Intermediate Hamiltonians for a Gaussian shell in two dimensions

In the continuum in two dimensions, H = −∇² + V(r) (ħ = 1, mass ½), with V(r) = −2e^(−(r − 5)²). Bound the lowest level E with m = 0 and with |m| = 1, by splitting off a solvable Coulomb Hamiltonian H₀ and projecting the rest on N functions. Errors, in brackets, are relative to the binding energy.

Bounds are rounded outwards (lower ones down, upper ones up), and the Sturmians' κ and Z in the safe direction. Errors come from the printed numbers.

Write H = H₀ + W with W > 0. By Cauchy–Schwarz, W ≥ Σ|i⟩(B⁻¹)ᵢⱼ⟨j| for any N functions, where Bᵢⱼ = ⟨i|1/W|j⟩. Bazley takes H₀'s lowest eigenstates, so the levels are bounded below by those of an N×N matrix, but capped at the first level of H₀ that is left out. Ritz's upper bound uses ⟨i|W|j⟩ in place of B⁻¹. Integrals and eigenvalues are enclosed in interval arithmetic, and errors are measured from the middle of a validated node count's interval. The tables give that matrix's lowest eigenvalue, the cap, and the resulting bounds.

For m = 0, −0.9661 < E < −0.9660. The base potential −11/r leaves W = 11/r − 2e^(−(r − 5)²). H₀'s levels begin −121, −121/9 and −4.84, and its first two reduced radial functions are √r e^(−11r) and (1 − 22r/3)√r e^(−11r/3). In the first, ⟨1/W⟩ ≈ 0.00826446, whose inverse 121.000 replaces ⟨W⟩ ≈ 242.000. For N = 2, with normalized functions, B ≈ [[0.008264463, −0.002683963], [−0.002683963, 0.05785128]] and B⁻¹ ≈ [[122.851, 5.69957], [5.69957, 17.5501]].
N | matrix's lowest | cap | lower | Ritz
1 | 0.0000 | −121/9 | −13.5 (1300%) | 122 (12700%)
2 | −2.832 | −4.84 | −4.84 (401%) | 3.10 (421%)
3 | −2.833 | −121/49 | −2.84 (194%) | 0.56 (158%)
4 | −2.833 | −121/81 | −2.84 (194%) | −0.081 (92%)
6 | −2.833 | −121/169 | −2.84 (194%) | −0.859 (11%)
The cap sets the lower bound on E at N = 1 and 2.

Bound Coulomb states are not complete, but the Sturmians Sₙ, which are √r e^(−κr) times Laguerre polynomials orthonormal in the weight 1/r, are. With a base −Z/r, they make H₀ + κ² diagonal, with entries 2κ(n + 0.5) − Z for n = 0, 1, …. Projecting W on Sₙ/r then proves E ≥ −κ² if that diagonal plus B⁻¹ is positive, and no omitted entry is negative. Any Z ≥ 11 keeps W positive, and Z is taken about as large as the omitted entries allow. The Ritz column uses its own κ, at which −κ² is its result. For N = 1, κ = 3.67 and Z = 11 give the entries −7.33 and 0.01, and B⁻¹ ≈ 11.0000 lifts the first to 3.7. For N = 2, κ = 2.2 and Z = 11 give the entries −8.8, −4.4 and 0. Then B ≈ [[0.0909091, −1.85611×10⁻⁷], [−1.85611×10⁻⁷, 0.0909117]], and the sum [[2.20000, 0.0000224583], [0.0000224583, 6.59968]] has determinant 15.
N | κ | Z | lower | Sturmian Ritz | time
1 | 3.67 | 11 | −13.5 (1300%) | −0.131 (86%) | 60 ms
2 | 2.2 | 11 | −4.84 (401%) | −0.328 (66%) | 0.2 s
3 | 1.572 | 11 | −2.48 (157%) | −0.576 (40%) | 0.3 s
4 | 1.223 | 11 | −1.496 (55%) | −0.702 (27%) | 0.6 s
6 | 1.047 | 13.5 | −1.097 (14%) | −0.831 (14%) | 0.9 s
From below, three Sturmians beat the best result with six bound states.

For |m| = 1, −0.9211 < E < −0.9210. With the base −11/r, H₀'s levels begin −121/9, −4.84 and −121/49, and its first two reduced radial functions are r^(3/2) e^(−11r/3) and (1 − 22r/15)r^(3/2) e^(−11r/5). In the first, ⟨1/W⟩ ≈ 0.0495868, whose inverse 20.1667 replaces ⟨W⟩ ≈ 26.8889. For N = 2, with normalized functions, B ≈ [[0.04958680, −0.01827467], [−0.01827467, 0.1499692]] and B⁻¹ ≈ [[21.1149, 2.57298], [2.57298, 6.98157]].
N | matrix's lowest | cap | lower | Ritz
1 | 6.722 | −4.84 | −4.84 (425%) | 13.5 (1570%)
2 | 1.129 | −121/49 | −2.47 (168%) | 1.48 (261%)
3 | −0.9873 | −121/81 | −1.494 (62%) | 0.13 (114%)
4 | −1.2295 | −1 | −1.230 (34%) | −0.761 (17%)
6 | −1.1985 | −121/225 | −1.199 (30%) | −0.810 (12%)
The cap sets the lower bound on E at N = 1, 2 and 3.

The deeper base −15/r, tuned for N = 6, has the levels −25, −9 and −225/49. In its lowest state, ⟨1/W⟩ ≈ 0.0266667, whose inverse 37.5000 replaces ⟨W⟩ ≈ 50.0000. For N = 2, with normalized functions, B ≈ [[0.0266667, −0.00982649], [−0.00982649, 0.0800099]] and B⁻¹ ≈ [[39.2775, 4.82391], [4.82391, 13.0909]].
N | matrix's lowest | cap | lower | Ritz
1 | 12.50 | −9 | −9.00 (877%) | 25.0 (2810%)
2 | 2.169 | −225/49 | −4.60 (399%) | 2.76 (400%)
3 | 0.516 | −25/9 | −2.78 (202%) | 0.76 (183%)
4 | −0.8980 | −225/121 | −1.860 (102%) | −0.358 (61%)
6 | −1.0017 | −1 | −1.002 (8.8%) | −0.821 (11%)
The cap sets the lower bound on E at N = 1, 2, 3 and 4.

With Sturmians, the entries are 2κ(n + 1.5) − Z. For N = 1, κ = 2.2 and Z = 11 give the entries −4.4 and 0, and B⁻¹ ≈ 10.9998 lifts the first to 6.6. For N = 2, κ = 1.572 and Z = 11 give the entries −6.284, −3.14 and 0.004. Then B ≈ [[0.0909853, −0.000464898], [−0.000464898, 0.0938752]], and the sum [[4.70706, 0.0544310], [0.0544310, 7.51271]] has determinant 35.
N | κ | Z | lower | Sturmian Ritz | time
1 | 2.2 | 11 | −4.84 (425%) | −0.250 (73%) | 60 ms
2 | 1.572 | 11 | −2.48 (169%) | −0.512 (44%) | 0.2 s
3 | 1.223 | 11 | −1.496 (62%) | −0.635 (31%) | 0.4 s
4 | 1.075 | 11.7 | −1.156 (26%) | −0.682 (26%) | 0.7 s
6 | 1.003 | 15 | −1.007 (9.3%) | −0.795 (14%) | 1.2 s
From below, these Sturmians don't beat the best result with six bound states.

Where the rounded working above lands on a short decimal, the bound is taken one unit further out, to allow for the digits not shown.